Partition function of an Ising spin glass on an antiprism over a 6-gon

Spins σ = ±1 on sites a to l have H = −ΣJσσ′ over 24 bonds.
J = 1: ab, al, bd, bl, cd, fg, gh, hi, jk, kl
J = −1: ac, ak, bc, ce, de, df, ef, eg, fh, gi, hj, ij, ik, jl
Bound ln Z at kT = 2.

Bounds are rounded outwards (lower ones down, upper ones up), and the gaps between them come from the printed numbers.

As a trial state, keep only the tree ab, ac, al, ce, de, eg, fg, gi, hj, ij, ik. Correlations multiply along it, with t = tanh(1/2) = 0.4621, so the other bonds' J⟨σσ⟩ are: ak via cegi, t⁵; bc via a, t²; bd via ace, −t⁴; bl via a, t²; cd via e, t²; df via eg, −t³; ef via g, t²; fh via gij, t⁴; gh via ij, −t³; hi via j, t²; jk via i, t²; jl via igeca, t⁶; kl via igeca, −t⁶. Gibbs–Bogoliubov adds (6t² − 2t³ + t⁵)/T to 12 ln 2 + 11 ln cosh(1/2), so ln Z ≥ 10.191. Retuning the tree's correlations gives 10.543, with ij moving most, to −0.84.

If a random tree contains each bond with probability ρ, then H is the mean of tree models with couplings J/ρ, and convexity bounds ln Z from above. With the three trees
ac, ak, bc, bd, ce, fh, gh, hi, hj, jk, kl
ak, bl, cd, ce, df, eg, gh, gi, ij, jk, jl
ab, al, bc, cd, de, ef, fg, gi, hi, hj, ik
equally likely, ln Z ≤ 12 ln 2 + 5 ln cosh(3/2) + 6 ln cosh(3/4) ≤ 14.145. Over all 248,832 spanning trees, ρ is the effective resistance: 31/72 on ab, al, bc, cd, de, ef, fg, gh, hi, ij, jk, kl; 35/72 on ac, ak, bd, bl, ce, df, eg, fh, gi, hj, ik, jl. That gives 13.878.

Any n sites can hold Σρ ≤ n − 1, and within that limit the best ρ evens out |J|/ρ. The densest part is the whole graph, with Σ|J| = 24 for eleven tree bonds. So ln Z ≤ 12 ln 2 + 11 ln cosh(12/11) ≤ 13.870, whatever the signs.

Splitting Z by the relative signs of some spins merges them into one, which feels the sum of their fields. Each line bounds one branch's ln Z with its own best ρ, after any constant ΣJσσ′/T among the merged spins.
g = h: field −e − j; 1/2 + 11 ln 2 + 10 ln cosh(19/20) ≤ 12.0871
g = −h: field −e + 2f − 2i + j; −1/2 + 11 ln 2 + 10 ln cosh(23/20) ≤ 12.6487
g = h = d: field b + c − 2e − f − j; 1/2 + 10 ln 2 + 7 ln cosh(15/14) + 2 ln cosh(1) ≤ 11.724
g = h = −d: field −b − c + f − j; 1/2 + 10 ln 2 + 7 ln cosh(1) + 2 ln cosh(3/4) ≤ 10.985
g = −h = d: field b + c − 2e + f − 2i + j; −1/2 + 10 ln 2 + 8 ln cosh(19/16) + ln cosh(1) ≤ 11.532
g = −h = −d: field −b − c + 3f − 2i + j; −1/2 + 10 ln 2 + ln cosh(3/2) + 7 ln cosh(8/7) + ln cosh(1) ≤ 11.547
g = h = d = c: field −a − 3e − f − j; 1 + 9 ln 2 + ln cosh(3/2) + ln cosh(1) + 6 ln cosh(11/12) ≤ 10.7586
g = h = d = −c: field a + 2b − e − f − j; 9 ln 2 + 5 ln cosh(11/10) + ln cosh(1) + 2 ln cosh(3/4) ≤ 9.7484
g = h = −d = c: field −a − 2b − e + f − j; 9 ln 2 + 5 ln cosh(11/10) + ln cosh(1) + 2 ln cosh(3/4) ≤ 9.7484
g = h = −d = −c: field a + e + f − j; 1 + 9 ln 2 + 6 ln cosh(11/12) + 2 ln cosh(3/4) ≤ 9.9859
g = −h = d = c: field −a − 3e + f − 2i + j; 9 ln 2 + ln cosh(3/2) + 5 ln cosh(11/10) + 2 ln cosh(1) ≤ 10.5211
g = −h = d = −c: field a + 2b − e + f − 2i + j; −1 + 9 ln 2 + 6 ln cosh(5/4) + 2 ln cosh(3/4) ≤ 9.5694
g = −h = −d = c: field −a − 2b − e + 3f − 2i + j; −1 + 9 ln 2 + ln cosh(3/2) + 6 ln cosh(5/4) + ln cosh(1) ≤ 10.3421
g = −h = −d = −c: field a + e + 3f − 2i + j; 9 ln 2 + ln cosh(3/2) + 5 ln cosh(11/10) + 2 ln cosh(1) ≤ 10.5211
The table sums Z over these branches and those of further splits, giving each its own retuned tree for the lower bound. The spins are picked greedily for the upper bound, in an untimed search. Gaps are relative to ln Z − 12 ln 2, which by enumeration is 2.749.
spins merged | ln Z ≥ | ln Z ≤ | gap | time
gh | 10.576 | 13.100 | 92% | 0.1 s
ghd | 10.752 | 12.869 | 77% | 0.2 s
ghdc | 10.857 | 12.313 | 53% | 0.4 s
ghdck | 10.938 | 11.990 | 38% | 0.6 s
ghdckl | 10.974 | 11.409 | 16% | 0.8 s
ghdckle | 11.007 | 11.205 | 7.2% | 1 s
ghdcklea | 11.039 | 11.131 | 3.3% | 2 s

Of twelve rings of 3 bonds, akl, bcd, def, fgh, ghi and jkl are frustrated; of twelve rings of 4 bonds, abdc, ablk, bced, cdfe, degf, efhg, ghji and ijlk are frustrated. Enumeration gives the levels −16 (×4), −12 (×56), −8 (×384), −4 (×968), … and ln Z = 11.067. Bethe's choice ρ = 1 gives 11.201, which the bounds already show to be too high. At other temperatures, without branching, ln Z is bounded as follows.
T | tree ≥ | exact | reweighted ≤
8 | 8.41 | 8.50 | 8.73
4 | 8.77 | 9.05 | 9.88
1 | 17.48 | 17.64 | 24.84
1/2 | 33.38 | 33.39 | 48.70